A wire network of seven cells at flux 1/10 per square

1 2 3 4
5 2 6 7

Equal digits mark the unit squares of one cell, and thin wires follow the cells' outlines. With f = 1/10 flux quanta per square, bound the lowest eigenvalue λ of (−i d/ds − a)², where a is the vector potential along a wire and junctions are Kirchhoff. In a superconductor, λ sets the Little–Parks shift of Tc.

Bounds are rounded outwards (lower ones down, upper ones up). Percentages come from the printed bounds.

From the picture's lower left corner, the junctions are at A(1, 2), B(2, 2), C(3, 2), D(0, 1), E(1, 1), F(2, 1), G(3, 1), H(4, 1), I(1, 0), J(2, 0), K(3, 0). A ring of length P whose flux is δ from an integer costs at least (2πδ/P)². Share out each wire's kinetic energy among rings:

cells enclosed | wires | P | flux | level | share | share×level ≥
1 | AD AE DE | 4 | 1/10 | π²/400 | 1/10 | 0.0024
5 | DE DI EI | 4 | 1/10 | π²/400 | 1/10 | 0.0024
1, 5 | AD AE DI EI | 6 | 1/5 | π²/225 | 2/5 | 0.0175
2, 5 | AB AE BF DE DI FJ IJ | 8 | 3/10 | 9π²/1600 | 1/10 | 0.0055
4, 7 | CG CH GK HK | 6 | 1/5 | π²/225 | 1/2 | 0.0219
2, 3, 5 | AB AE BC CG DE DI FG FJ IJ | 10 | 2/5 | 4π²/625 | 3/10 | 0.0189
3, 4, 6 | BC BF CH FJ GH GK JK | 8 | 3/10 | 9π²/1600 | 2/5 | 0.0222
3, 6, 7 | BC BF CG FJ GH HK JK | 8 | 3/10 | 9π²/1600 | 1/10 | 0.0055
1, 2, 3, 5 | AB AD BC CG DI FG FJ IJ | 10 | 1/2 | π²/100 | 1/10 | 0.0098
1, 2, 6, 7 | AB AD BF DE EI FG GH HK IJ JK | 12 | 1/2 | π²/144 | 2/5 | 0.0274
2, 3, 4, 6 | AB AE BC CH EI GH GK IJ JK | 10 | 1/2 | π²/100 | 1/10 | 0.0098

No wire's shares may exceed 1 in all, and each wire collects share×level from every ring through it. The phase θ is for later.

wire | cells beside it | ℓ | θ = 2πf∫x dy | share used | cost per probability
AB | 2 | 1 | 0 | 1 | 0.0055 + 0.0189 + 0.0098 + 0.0274 + 0.0098 = 0.0714
AD | 1 | 2 | 0 | 1 | 0.0024 + 0.0175 + 0.0098 + 0.0274 = 0.0571
AE | 1, 2 | 1 | −π/5 | 1 | 0.0024 + 0.0175 + 0.0055 + 0.0189 + 0.0098 = 0.0541
BC | 3 | 1 | 0 | 1 | 0.0189 + 0.0222 + 0.0055 + 0.0098 + 0.0098 = 0.0662
BF | 2, 3 | 1 | −2π/5 | 1 | 0.0055 + 0.0222 + 0.0055 + 0.0274 = 0.0606
CG | 3, 4 | 1 | −3π/5 | 1 | 0.0219 + 0.0189 + 0.0055 + 0.0098 = 0.0561
CH | 4 | 2 | −4π/5 | 1 | 0.0219 + 0.0222 + 0.0098 = 0.0539
DE | 1, 5 | 1 | 0 | 1 | 0.0024 + 0.0024 + 0.0055 + 0.0189 + 0.0274 = 0.0566
DI | 5 | 2 | 0 | 1 | 0.0024 + 0.0175 + 0.0055 + 0.0189 + 0.0098 = 0.0541
EI | 2, 5 | 1 | −π/5 | 1 | 0.0024 + 0.0175 + 0.0274 + 0.0098 = 0.0571
FG | 3, 6 | 1 | 0 | 4/5 | 0.0189 + 0.0098 + 0.0274 = 0.0561
FJ | 2, 6 | 1 | −2π/5 | 1 | 0.0055 + 0.0189 + 0.0222 + 0.0055 + 0.0098 = 0.0619
GH | 4, 7 | 1 | 0 | 1 | 0.0222 + 0.0055 + 0.0274 + 0.0098 = 0.0649
GK | 6, 7 | 1 | −3π/5 | 1 | 0.0219 + 0.0222 + 0.0098 = 0.0539
HK | 7 | 2 | −4π/5 | 1 | 0.0219 + 0.0055 + 0.0274 = 0.0548
IJ | 2 | 1 | 0 | 1 | 0.0055 + 0.0189 + 0.0098 + 0.0274 + 0.0098 = 0.0714
JK | 6 | 1 | 0 | 1 | 0.0222 + 0.0055 + 0.0274 + 0.0098 = 0.0649

The cheapest wire bounds the whole, so λ ≥ 0.0539, set by CH and GK. From above, London's trial state has constant modulus. If its phase winds (0, 0, 0, 0, 0, 0, 0) times around the cells, its loop currents 2πj obey Kirchhoff's equations, with lengths as resistances and winding − flux as the source:

4j₁ − j₂ − j₅ = −1/10
−j₁ + 6j₂ − j₃ − j₅ − j₆ = −1/5
−j₂ + 4j₃ − j₄ − j₆ = −1/10
−j₃ + 4j₄ − j₇ = −1/10
−j₁ − j₂ + 4j₅ = −1/10
−j₂ − j₃ + 4j₆ − j₇ = −1/10
−j₄ − j₆ + 4j₇ = −1/10

Thus j = (−3, −4, −4, −3, −3, −4, −3)/50, and Σj×(right side) = 7/125. Times 4π², over the total length 21, this gives λ ≤ 0.1053. The windings (0, 1, 0, 0, 0, 0, 0) give the next-lowest value, 0.2147.

Solving on each wire gives an exact count. The levels below k² number Σ⌊kℓ/π⌋ plus the negative pivots of the Hermitian matrix with diagonal Σ cot kℓ and off-diagonals −Σexp(iθ)/sin kℓ.

Here every kℓ is below π, so only the pivots count.

k | pivots, A to K | count
0.3203 | 7.37, 7.68, 6.06, 5.24, 4.44, 7.22, 8.31, 3.21, 2.55, 3.35, 0.0012 | 0
0.3204 | 7.37, 7.67, 6.05, 5.23, 4.44, 7.22, 8.31, 3.21, 2.55, 3.34, −0.0029 | 1

The count gives 0.102592 ≤ λ ≤ 0.102657. The rings reach 53% of that upper bound, and London's exceeds it by 2.6%.

The three methods at this and other fields:

flux f | rings' bound, best shares | λ | London's bound | windings
1/20 | 0.0143 | 0.0261 to 0.0262 | 0.0264 | (0, 0, 0, 0, 0, 0, 0)
1/10 | 0.0575 | 0.102592 to 0.102657 | 0.106 | (0, 0, 0, 0, 0, 0, 0)
1/5 | 0.0948 | 0.206 to 0.207 | 0.230 | (0, 1, 0, 0, 0, 0, 0)
3/10 | 0.130 | 0.324 to 0.325 | 0.436 | (0, 1, 0, 0, 0, 0, 1)
2/5 | 0.0986 | 0.425 to 0.426 | 0.552 | (0, 1, 0, 1, 0, 1, 0)
1/2 | 0.154 | 0.337 to 0.338 | 0.502 | (0, 1, 0, 1, 1, 1, 0)